Two spinless fermions in a triple well, in one dimension

Two spinless fermions (ħ = m = 1) move in the continuum on the whole line, in the potential v(x) = −3/cosh²(x + 2.5) − 3/cosh²(x − 0.5) − 3/cosh²(x − 2.5). They have the Rydberg-dressed repulsion w(r) = 1/[1 + (r/2)⁶]. E is the lowest level, and E′ the second level.

Bounds, including those on v and orbital energies, are rounded outwards (lower ones down, upper ones up). Gaps come from the printed numbers.

Cutting the line at ±8 with Neumann conditions can only lower E, and v ≥ −0.001 outside. With one or two particles out there, their repulsion dropped and the rest bounded as below, the energy is at least −2.649 − 0.001 = −2.650 or −2 × 0.001 = −0.002. So a lower bound for |x| < 8 holds on the whole line, up to −2.650.

Inside the cuts, orbitals 1 to 5 have energies of at least −2.649, −2.095, −2.000, −0.957, −0.516. Dropping w gives E ≥ −2.649 − 2.095 = −4.744.

A preliminary trial state gives E ≤ −4.65. Bazley's inequality w ≥ P[P(w + c)⁻¹P]⁻¹P − c holds for any projection P and shift c > 0. If P keeps the orbital products with energy under the cutoff −4.65 + c, all others stay at or above −4.65, and a finite matrix gives the bound. For the orbitals (1,2) alone, ⟨w⟩ ≈ 0.335 − 0.073 ≈ 0.262 would become 1/0.8397 − 1 ≈ 0.191 at c = 1. The cutoff −3.65 keeps (1,2), (1,3) and (2,3), where 1/(w + 1) ≈ [[0.840, −0.136, −0.057], [−0.136, 0.760, 0.017], [−0.057, 0.017, 0.915]]. From unrounded entries and orbital energies, H becomes [[−4.5118, 0.2187, 0.0730], [0.2187, −4.2925, −0.0120], [0.0730, −0.0120, −3.9962]], which gives −4.654. The best trial state's main configurations in the first eight orbitals have these uncertified weights.
orbitals | energy | in that matrix's lowest state | in the best trial state
(1,2) | −2.649 − 2.095 = −4.744 | 0.7215 | 0.7162
(1,3) | −2.649 − 2.000 = −4.649 | 0.2678 | 0.2684
(2,3) | −2.095 − 2.000 = −4.095 | 0.0107 | 0.0123
(1,4) | −2.649 − 0.957 = −3.606 | left out | 0.0014
(3,4) | −2.000 − 0.957 = −2.957 | left out | 0.0010
(1,5) | −2.649 − 0.516 = −3.165 | left out | 0.0003
all others | – | under 0.0005 | 0.0004

Rayleigh–Ritz with walls at ±8 gives upper bounds, and gaps are relative to w's effect, 0.0926.
c | cutoff | Neumann states | lower | upper | gap | time
1 | −3.65 | 3 | −4.6540 | −4.6455 | 9.2% | 70 ms
2 | −2.65 | 8 | −4.6518 | −4.6503 | 1.6% | 80 ms
3 | −1.65 | 22 | −4.65151 | −4.65112 | 0.42% | 90 ms
5 | 0.35 | 53 | −4.651430 | −4.651341 | 0.096% | 90 ms
10 | 5.35 | 157 | −4.6514050 | −4.6513992 | 0.0063% | 0.14 s
So −4.6514050 ≤ E ≤ −4.6513992. The trial state has ⟨w⟩ ≈ 0.0534 and largest natural occupations 0.999, 0.999, 0.001, 0.001, with 0.98, 0.45 and 0.57 particles nearest to x = −2.5, 0.5 and 2.5.

The same method encloses the other states.
state | bound without w (inside the cuts) | main orbitals and weight | lower | upper | minus E
second level | −4.649 | (1,3), 70% | −4.1498324 | −4.1498306 | [0.5015668, 0.5015744]
third level | −4.095 | (2,3), 94% | −3.9803219 | −3.9803203 | [0.6710773, 0.6710847]

Other repulsions give:
w | E | E′ − E
0.1/[1 + (r/2)⁶] | [−4.72248, −4.72247] | [0.12056, 0.12058]
0.25/[1 + (r/2)⁶] | [−4.70339, −4.70338] | [0.17889, 0.17891]
0.5/[1 + (r/2)⁶] | [−4.68214, −4.68213] | [0.28926, 0.28928]
1.5/[1 + (r/2)⁶] | [−4.62725, −4.62724] | [0.65038, 0.65041]